A Jastrow factor for the transverse-field Ising model on a graph of eight sites and eight bonds

Each site has a spin ½ with Pauli matrices X, Y, Z, and a string is a product of these. Enclose the lowest eigenvalue E₀ of
  (a) H = 2Z₁Z₂ + 2Z₂Z₃ − Z₃Z₄ − Z₃Z₅ − Z₄Z₆ − Z₅Z₇ + 3Z₆Z₈ + 3Z₇Z₈ − 5X₁ − 3X₂ − 3X₃ − 3X₄ − 3X₅ − 3X₆ − 3X₇ − 3X₈
  (b) H = Z₁Z₂ + Z₂Z₃ + Z₃Z₄ + Z₃Z₅ + Z₄Z₆ + Z₅Z₇ + Z₆Z₈ + Z₇Z₈ − 3X₁ − 3X₂ − 3X₃ − 3X₄ − 3X₅ − 3X₆ − 3X₇ − 3X₈

Bounds are rounded outwards (lower ones down, upper ones up). Percentages come from the rounded numbers as printed.

(a) Call a bond broken if its ZZ term is positive, and let ψ be the product of a factor x for each broken bond. No off-diagonal element of H is positive, so the least value of Hψ/ψ is a lower bound (Barta). Flipping a spin multiplies ψ by x for each of its bonds that breaks, and by 1/x for each that heals. Divide the size of each ZZ coupling into shares for its first and second site. Then Hψ/ψ is a sum over sites of a field term, the coefficient of X times those factors, and a bond term, the shares of the broken bonds minus those of the others. Each site can be minimized separately. Take
bond | x | shares of its two sites
1–2 | 3/4 | 3/2, 1/2
2–3 | 4/5 | 1, 1
3–4 | 4/5 | 1/2, 1/2
3–5 | 4/5 | 1/2, 1/2
4–6 | 4/5 | 3/4, 1/4
5–7 | 4/5 | 1/2, 1/2
6–8 | 2/3 | 7/4, 5/4
7–8 | 2/3 | 3/2, 3/2
Each line names a site's bonds, and gives its field term plus its bond term for every pattern, in binary order with 1 for broken (00, 01, 10, 11 for two bonds):
  site 1 (1–2), x = (3/4), shares (3/2): −15/4 − 3/2, −20/3 + 3/2; least −21/4
  site 2 (1–2, 2–3), x = (3/4, 4/5), shares (1/2, 1): −9/5 − 3/2, −45/16 + 1/2, −16/5 − 1/2, −5 + 3/2; least −37/10
  site 3 (2–3, 3–4, 3–5), x = (4/5, 4/5, 4/5), shares (1, 1/2, 1/2): −192/125 − 2, −12/5 − 1, −12/5 − 1, −15/4, −12/5, −15/4 + 1, −15/4 + 1, −375/64 + 2; least −247/64
  site 4 (3–4, 4–6), x = (4/5, 4/5), shares (1/2, 3/4): −48/25 − 5/4, −3 + 1/4, −3 − 1/4, −75/16 + 5/4; least −55/16
  site 5 (3–5, 5–7), x = (4/5, 4/5), shares (1/2, 1/2): −48/25 − 1, −3, −3, −75/16 + 1; least −59/16
  site 6 (4–6, 6–8), x = (4/5, 2/3), shares (1/4, 7/4): −8/5 − 2, −18/5 + 3/2, −5/2 − 3/2, −45/8 + 2; least −4
  site 7 (5–7, 7–8), x = (4/5, 2/3), shares (1/2, 3/2): −8/5 − 2, −18/5 + 1, −5/2 − 1, −45/8 + 2; least −29/8
  site 8 (6–8, 7–8), x = (2/3, 2/3), shares (5/4, 3/2): −4/3 − 11/4, −3 + 1/4, −3 − 1/4, −27/4 + 11/4; least −49/12
So E₀ ≥ −21/4 − 37/10 − 247/64 − 55/16 − 59/16 − 4 − 29/8 − 49/12 ≥ −31.6428.

For an upper bound, take these blocks side by side (unnormalized, with Z = 1 on ↑):
  2|↑↑↑⟩ + 3|↑↑↓⟩ + 4|↑↓↑⟩ + 3|↑↓↓⟩ + 3|↓↑↑⟩ + 4|↓↑↓⟩ + 3|↓↓↑⟩ + 2|↓↓↓⟩ on sites 1, 2 and 3, with ⟨X₁⟩ = ⟨X₃⟩ = 18/19, ⟨X₂⟩ = 17/19, ⟨Z₃⟩ = 0, ⟨Z₁Z₂⟩ = ⟨Z₂Z₃⟩ = −6/19
  |↑⟩ + |↓⟩ on site 4, with ⟨X₄⟩ = 1, ⟨Z₄⟩ = 0
  |↑⟩ + |↓⟩ on site 5, with ⟨X₅⟩ = 1, ⟨Z₅⟩ = 0
  2|↑↑↑⟩ + 5|↑↑↓⟩ + 3|↑↓↑⟩ + 3|↑↓↓⟩ + 3|↓↑↑⟩ + 3|↓↑↓⟩ + 5|↓↓↑⟩ + 2|↓↓↓⟩ on sites 6, 7 and 8, with ⟨X₆⟩ = ⟨X₇⟩ = 42/47, ⟨Z₆⟩ = ⟨Z₇⟩ = 0, ⟨X₈⟩ = 38/47, ⟨Z₆Z₈⟩ = ⟨Z₇Z₈⟩ = −21/47
A term's mean is the product of its parts' means in the blocks. This gives ⟨H⟩ = 2·(−6/19) + 2·(−6/19) + 3·(−21/47) + 3·(−21/47) − 5·(18/19) − 3·(17/19) − 3·(18/19) − 3 − 3 − 3·(42/47) − 3·(42/47) − 3·(38/47) ≤ −27.9944.

Hence −31.6428 ≤ E₀ ≤ −27.9944, a gap of 13% of the trial energy's depth below the spectrum's mean (at 0). Numerically (uncertified) E₀ ≈ −28.4377, so the lower bound has 88% of the slack.

(b) Take
bond | x | shares of its two sites
1–2 | 4/5 | 1/2, 1/2
2–3 | 6/7 | 1/2, 1/2
3–4 | 6/7 | 1/2, 1/2
3–5 | 6/7 | 1/2, 1/2
4–6 | 4/5 | 1/2, 1/2
5–7 | 4/5 | 1/2, 1/2
6–8 | 6/7 | 1/2, 1/2
7–8 | 6/7 | 1/2, 1/2
The site terms are
  site 1 (1–2), x = (4/5), shares (1/2): −12/5 − 1/2, −15/4 + 1/2; least −13/4
  sites 2 (1–2, 2–3), 6 (4–6, 6–8) and 7 (5–7, 7–8), x = (4/5, 6/7), shares (1/2, 1/2): −72/35 − 1, −14/5, −45/14, −35/8 + 1; least −27/8
  site 3 (2–3, 3–4, 3–5), x = (6/7, 6/7, 6/7), shares (1/2, 1/2, 1/2): −648/343 − 3/2, −18/7 − 1/2, −18/7 − 1/2, −7/2 + 1/2, −18/7 − 1/2, −7/2 + 1/2, −7/2 + 1/2, −343/72 + 3/2; least −2325/686
  sites 4 (3–4, 4–6) and 5 (3–5, 5–7), x = (6/7, 4/5), shares (1/2, 1/2): −72/35 − 1, −45/14, −14/5, −35/8 + 1; least −27/8
  site 8 (6–8, 7–8), x = (6/7, 6/7), shares (1/2, 1/2): −108/49 − 1, −3, −3, −49/12 + 1; least −157/49
So E₀ ≥ −13/4 − 27/8 − 2325/686 − 27/8 − 27/8 − 27/8 − 27/8 − 157/49 ≥ −26.7183.

For an upper bound, take these blocks side by side:
  4|↑↑↑⟩ + 5|↑↑↓⟩ + 6|↑↓↑⟩ + 5|↑↓↓⟩ + 5|↓↑↑⟩ + 6|↓↑↓⟩ + 5|↓↓↑⟩ + 4|↓↓↓⟩ on sites 1, 2 and 3, with ⟨X₁⟩ = ⟨X₃⟩ = 50/51, ⟨X₂⟩ = 49/51, ⟨Z₃⟩ = 0, ⟨Z₁Z₂⟩ = ⟨Z₂Z₃⟩ = −10/51
  4|↑↑↑⟩ + 5|↑↑↓⟩ + 6|↑↓↑⟩ + 5|↑↓↓⟩ + 5|↓↑↑⟩ + 6|↓↑↓⟩ + 5|↓↓↑⟩ + 4|↓↓↓⟩ on sites 4, 6 and 8, with ⟨X₄⟩ = ⟨X₈⟩ = 50/51, ⟨Z₄⟩ = ⟨Z₈⟩ = 0, ⟨X₆⟩ = 49/51, ⟨Z₄Z₆⟩ = ⟨Z₆Z₈⟩ = −10/51
  4|↑↑⟩ + 5|↑↓⟩ + 5|↓↑⟩ + 4|↓↓⟩ on sites 5 and 7, with ⟨X₅⟩ = ⟨X₇⟩ = 40/41, ⟨Z₅⟩ = ⟨Z₇⟩ = 0, ⟨Z₅Z₇⟩ = −9/41
This gives ⟨H⟩ = −10/51 − 10/51 − 10/51 − 9/41 − 10/51 − 3·(50/51) − 3·(49/51) − 3·(50/51) − 3·(50/51) − 3·(40/41) − 3·(49/51) − 3·(40/41) − 3·(50/51) ≤ −24.3868.

Hence −26.7183 ≤ E₀ ≤ −24.3868, a gap of 9.6% of the trial energy's depth below the spectrum's mean (at 0). Numerically E₀ ≈ −24.6737, so the lower bound has 88% of the slack.